Ground-state bootstrap of three coupled Kerr oscillators with one- and two-photon driving

Bosonic modes a, b and c have, with no cut-off on the number of quanta,
  H = a†²a² + a†a + 2b†²b² − b†b − 0.5(b† + b) + c†²c² − 2c†c − 0.5(c†² + c²) + 2(a†²b + b†a²) + 0.5b†c†bc + 0.25(a†c + c†a).
Bound its lowest eigenvalue E₀ on both sides.

Bounds, including derived ones, are rounded outwards (lower ones down, upper ones up). Widths, growth factors and percentages come from the printed numbers.

Means are taken in a ground state, averaged over (a, c) → (−a, −c) and complex conjugation, so they are real. The equations of motion are
  [a, H] = 2a†a² + 4a†b + a + 0.25c
  [b, H] = 4b†b² + 0.5c†bc + 2a² − b − 0.5
  [c, H] = 0.5b†bc + 2c†c² + 0.25a − c† − 2c
Stationarity, ⟨[O, H]⟩ = 0, gives
  O = b: 4⟨b†b²⟩ + 0.5⟨c†bc⟩ + 2⟨a²⟩ − ⟨b⟩ − 0.5 = 0
  O = a²: 4⟨a†a³⟩ + 8⟨a†ab⟩ + 4⟨a²⟩ + 0.5⟨ac⟩ + 4⟨b⟩ = 0
  O = b²: 8⟨b†b³⟩ + ⟨c†b²c⟩ + 4⟨a²b⟩ + 2⟨b²⟩ − ⟨b⟩ = 0
  O = c²: ⟨b†bc²⟩ + 4⟨c†c³⟩ + 0.5⟨ac⟩ − 2⟨c²⟩ − 2⟨c†c⟩ − 1 = 0
  O = b†a²: 4⟨a†b†a³⟩ − 4⟨b†²a²b⟩ − 0.5⟨b†c†a²c⟩ − 2⟨a†²a²⟩ + 8⟨a†b†ab⟩ + 5⟨b†a²⟩ + 0.5⟨b†ac⟩ + 0.5⟨a²⟩ + 4⟨b†b⟩ = 0
No operator lowers the ground energy, so ⟨O†[H, O]⟩ ≥ 0:
  O = a: −2⟨a†²a²⟩ − 4⟨b†a²⟩ − ⟨a†a⟩ − 0.25⟨c†a⟩ ≥ 0
  O = a†: 2⟨a†²a²⟩ + 4⟨b†a²⟩ + 5⟨a†a⟩ + 0.25⟨c†a⟩ + 1 ≥ 0
  O = b: −4⟨b†²b²⟩ − 0.5⟨b†c†bc⟩ − 2⟨b†a²⟩ + ⟨b†b⟩ + 0.5⟨b⟩ ≥ 0
  O = b†: 4⟨b†²b²⟩ + 0.5⟨b†c†bc⟩ + 2⟨b†a²⟩ + 7⟨b†b⟩ + 0.5⟨c†c⟩ − 0.5⟨b⟩ − 1 ≥ 0
  O = a†a: −8⟨b†a²⟩ − 0.25⟨c†a⟩ ≥ 0
  O = a†b: 2⟨a†²b†a²b⟩ − 4⟨a†b†²ab²⟩ − 0.5⟨a†b†c†abc⟩ − 2⟨a†b†a³⟩ + 4⟨b†²a²b⟩ + 6⟨a†b†ab⟩ + 0.25⟨b†c†ab⟩ − 4⟨b†²b²⟩ − 0.5⟨b†c†bc⟩ − 2⟨b†a²⟩ + 0.5⟨a†ab⟩ + 2⟨b†b⟩ + 0.5⟨b⟩ ≥ 0

With squares only, the optimum has ⟨(b†b − 1)(b†b − 2)⟩ = −0.15, which no whole number of quanta allows. Imposing the sign of such products, near the mean numbers that diagonalization gives for the Kerr modes and their total, closes 7.6% of its distance from the best upper bound found below.

By themselves, squares O†O with O above degree 2 add nothing, since their leading terms can't cancel. They count in the rows that impose both ⟨O†O⟩ ≥ 0 and ⟨O†[H, O]⟩ ≥ 0, which do not use the products. The table has the least and greatest ⟨H⟩ that the constraints allow, for all O up to a degree, from exactly checked semidefinite duals. The width between them is relative to 1.57, the best upper bound's gain over the best coherent state, whose energy is about −3.928.

constraints | free moments | lower | upper | width | seconds
squares only | 59 | −6.554 | none | — | 0.1
squares and such products | 59 | −6.474 | none | — | 0.2
both, degree 2 | 111 | −6.54 | −1.45 | 3.2 | 0.6
both, degree 3 | 415 | −5.63 | −4.10 | 0.97 | 40

A trial state with 18 oscillator states a mode gives E₀ ≤ −5.50. With constraints left out at degree 3, each bound's distance from the opposite end of the best interval, [−5.63, −5.50], grows by the factor in brackets:

restriction | lower | upper
O above degree 2 only annihilates | −6.46 (×7.4) | −2.02 (×2.4)
O above degree 2 has at most one creation operator | −5.81 (×2.4) | −2.62 (×2.0)
no O above degree 2 mixes modes | −6.44 (×7.2) | −2.33 (×2.2)
⟨O†[H, O]⟩ ≥ 0 only to degree 2, stationarity kept | −5.69 (×1.5) | −2.82 (×1.8)
⟨O†O⟩ only to degree 2 | −6.49 (×7.6) | −3.16 (×1.6)

With ⟨H⟩ at most the trial state's energy, the constraints bound other means, beside uncertified values.

mean of | certified at degree 3 | an optimum with squares only
a†a | [1.24, 1.96] | 1.53
b†b | [1.18, 1.43] | 1.40
c†c | [1.19, 1.64] | 1.49
a†²a² | [2.0, 3.4] | 3.74
a†² + a² | [−3.1, −1.8] | −1.39
a†b†ab | [1.1, 2.3] | 2.23

The best coherent state, rounded to a = 0.2 + 1.2i, b = 0.9 − 0.3i and c = −1.1 − 0.1i, gives E₀ ≤ −3.898. The ratio ⟨a†²a²⟩/⟨a†a⟩² is in [0.5, 2.3], which doesn't decide between bunching and antibunching.